Three lower bounds compared for a quadratic-plus-quartic potential on the line

(a) A particle on the line has H = −d²/dx² + V with V = 2x⁴ + x²/2 (ħ²/2m = 1). E₀ is its lowest energy. Bound E₀ by a solvable potential, by a factorization and by Temple's inequality.
(b) As in (a), with V = 2x⁴ + 4x².

Bounds are rounded outwards (lower ones down, upper ones up), and energy variances are rounded up. Gaps, percentages and ratios of misses come from the rounded numbers as printed.

(a) The ground state has no node, so work among even states. By symmetry all formulas are written for x > 0.

The harmonic potential V₀ = 9x²/4 has levels eₙ = (3/2)(4n + 1). Since
  V − V₀ + 2/5 = 2x⁴ − 7x²/4 + 2/5 = 2(x² − 7/16)² + 11/640 ≥ 0
min–max gives E₀ ≥ 3/2 − 2/5 = 11/10.

For real W(x), integrating ‖ψ′ + Wψ‖² by parts gives H = A†A + U, with A = d/dx + W and U = V + W′ − W² (W(0) = 0 leaves no boundary term). As A†A ≥ 0, E₀ ≥ inf U, and a number lies under U if the difference can be written with no negative term. With W = bx² + ax, U = (2 − b²)x⁴ − 2abx³ + (1/2 − a²)x² + 2bx + a, and inf U is largest near a = 1.34 and b = 0.454. For W = x²/3 + 4x/3,
  W′ = 2x/3 + 4/3 and W² = x⁴/9 + 8x³/9 + 16x²/9
  U = 17x⁴/9 − 8x³/9 − 23x²/18 + 2x/3 + 4/3
  U − 106/81 = 17x⁴/9 − 8x³/9 − 23x²/18 + 2x/3 + 2/81 = (x − 2/3)²(17x²/9 + 44x/27 + 1/18) + 4x/243 ≥ 0
so E₀ ≥ 106/81 > 1.3086.

Let E₁ be the next level in this sector. The harmonic potential V₀ = 4x² has levels eₙ = 2(4n + 1). Since
  V − V₀ + 49/32 = 2x⁴ − 7x²/2 + 49/32 = 2(x² − 7/8)² ≥ 0
min–max gives E₁ ≥ 10 − 49/32 = 271/32 > 25/3. If E₁ ≥ ρ, then (H − E₀)(H − ρ) ≥ 0, so a state of mean energy η < ρ and variance σ² gives Temple's bounds η − σ²/(ρ − η) ≤ E₀ ≤ η.

For ψ = (1 + 4x²/5)φ with φ = e^(−3x²/2), (H − 1)ψ = (8x⁶/5 − 24x⁴/5 + 27x²/10 + 2/5)φ. Averaging over the normalized φ², ⟨xⁿ⁺²⟩/⟨xⁿ⟩ = (n + 1)/6, so ⟨x²⟩ = 1/6, ⟨x⁴⟩ = 1/12, ⟨x⁶⟩ = 5/72, ⟨x⁸⟩ = 35/432, ⟨x¹⁰⟩ = 35/288 and ⟨x¹²⟩ = 385/1728. Then
  ‖ψ‖² = ⟨16x⁴/25 + 8x²/5 + 1⟩ = 4/75 + 4/15 + 1 = 33/25
  (ψ, (H − 1)ψ) = ⟨32x⁸/25 − 56x⁶/25 − 66x⁴/25 + 151x²/50 + 2/5⟩ = 14/135 − 7/45 − 11/50 + 151/300 + 2/5 = 341/540
  ‖(H − 1)ψ‖² = ⟨64x¹²/25 − 384x¹⁰/25 + 792x⁸/25 − 616x⁶/25 + 69x⁴/20 + 54x²/25 + 4/25⟩ = 77/135 − 28/15 + 77/30 − 77/45 + 23/80 + 9/25 + 4/25 = 3961/10800
so η = 1 + (341/540)/(33/25) = 479/324 and σ² = (3961/10800)/(33/25) − (155/324)² < 0.049. Thus E₀ ≥ 479/324 − 0.049/(25/3 − 479/324) > 1.4712.

So 1.4712 ≤ E₀ ≤ 1.4784, a gap of 0.49% of the zero-point energy. Numerically (uncertified) E₀ ≈ 1.47552. On the same scale the lower bounds 1.1000, 1.3086 and 1.4712 miss it by 25%, 11% and 0.29%, and the upper by 0.20%. Here Temple's inequality comes 0.16692/0.00432 ≈ 39 times closer than the factorization.

(b) The harmonic potential V₀ = 81x²/16 has levels eₙ = (9/4)(4n + 1). Since
  V − V₀ + 1/6 = 2x⁴ − 17x²/16 + 1/6 = 2(x² − 17/64)² + 157/6144 ≥ 0
min–max gives E₀ ≥ 9/4 − 1/6 = 25/12.

With W = bx² + ax, U = (2 − b²)x⁴ − 2abx³ + (4 − a²)x² + 2bx + a, and inf U is largest near a = 2.21 and b = 0.272. For W = 3x²/10 + 11x/5,
  W′ = 3x/5 + 11/5 and W² = 9x⁴/100 + 33x³/25 + 121x²/25
  U = 191x⁴/100 − 33x³/25 − 21x²/25 + 3x/5 + 11/5
  U − 11/5 = 191x⁴/100 − 33x³/25 − 21x²/25 + 3x/5 = x(x − 2/3)²(191x/100 + 232/195) + (12/325)x(x − 25/18)² ≥ 0
so E₀ ≥ 11/5 = 2.2.

The harmonic potential V₀ = 9x² has levels eₙ = 3(4n + 1). Since
  V − V₀ + 25/8 = 2x⁴ − 5x² + 25/8 = 2(x² − 5/4)² ≥ 0
min–max gives E₁ ≥ 15 − 25/8 = 95/8.

For ψ = φ = e^(−5x²/4), (H − 5/2)ψ = (2x⁴ − 9x²/4)φ. Averaging over the normalized φ², ⟨xⁿ⁺²⟩/⟨xⁿ⟩ = (n + 1)/5, so ⟨x²⟩ = 1/5, ⟨x⁴⟩ = 3/25, ⟨x⁶⟩ = 3/25 and ⟨x⁸⟩ = 21/125. Then
  (ψ, (H − 5/2)ψ) = ⟨2x⁴ − 9x²/4⟩ = 6/25 − 9/20 = −21/100
  ‖(H − 5/2)ψ‖² = ⟨4x⁸ − 9x⁶ + 81x⁴/16⟩ = 84/125 − 27/25 + 243/400 = 399/2000
so η = 5/2 − 21/100 = 229/100 and σ² = 399/2000 − (21/100)² = 777/5000. Thus E₀ ≥ 229/100 − (777/5000)/(95/8 − 229/100) = 29059/12780 > 2.2737.

So 2.2737 ≤ E₀ ≤ 2.2900, a gap of 0.71% of the zero-point energy. Numerically (uncertified) E₀ ≈ 2.28380. On the same scale the lower bounds 2.0833, 2.2000 and 2.2737 miss it by 8.8%, 3.7% and 0.44%, and the upper by 0.27%. Here Temple's inequality comes 0.0838/0.0101 ≈ 8.3 times closer than the factorization.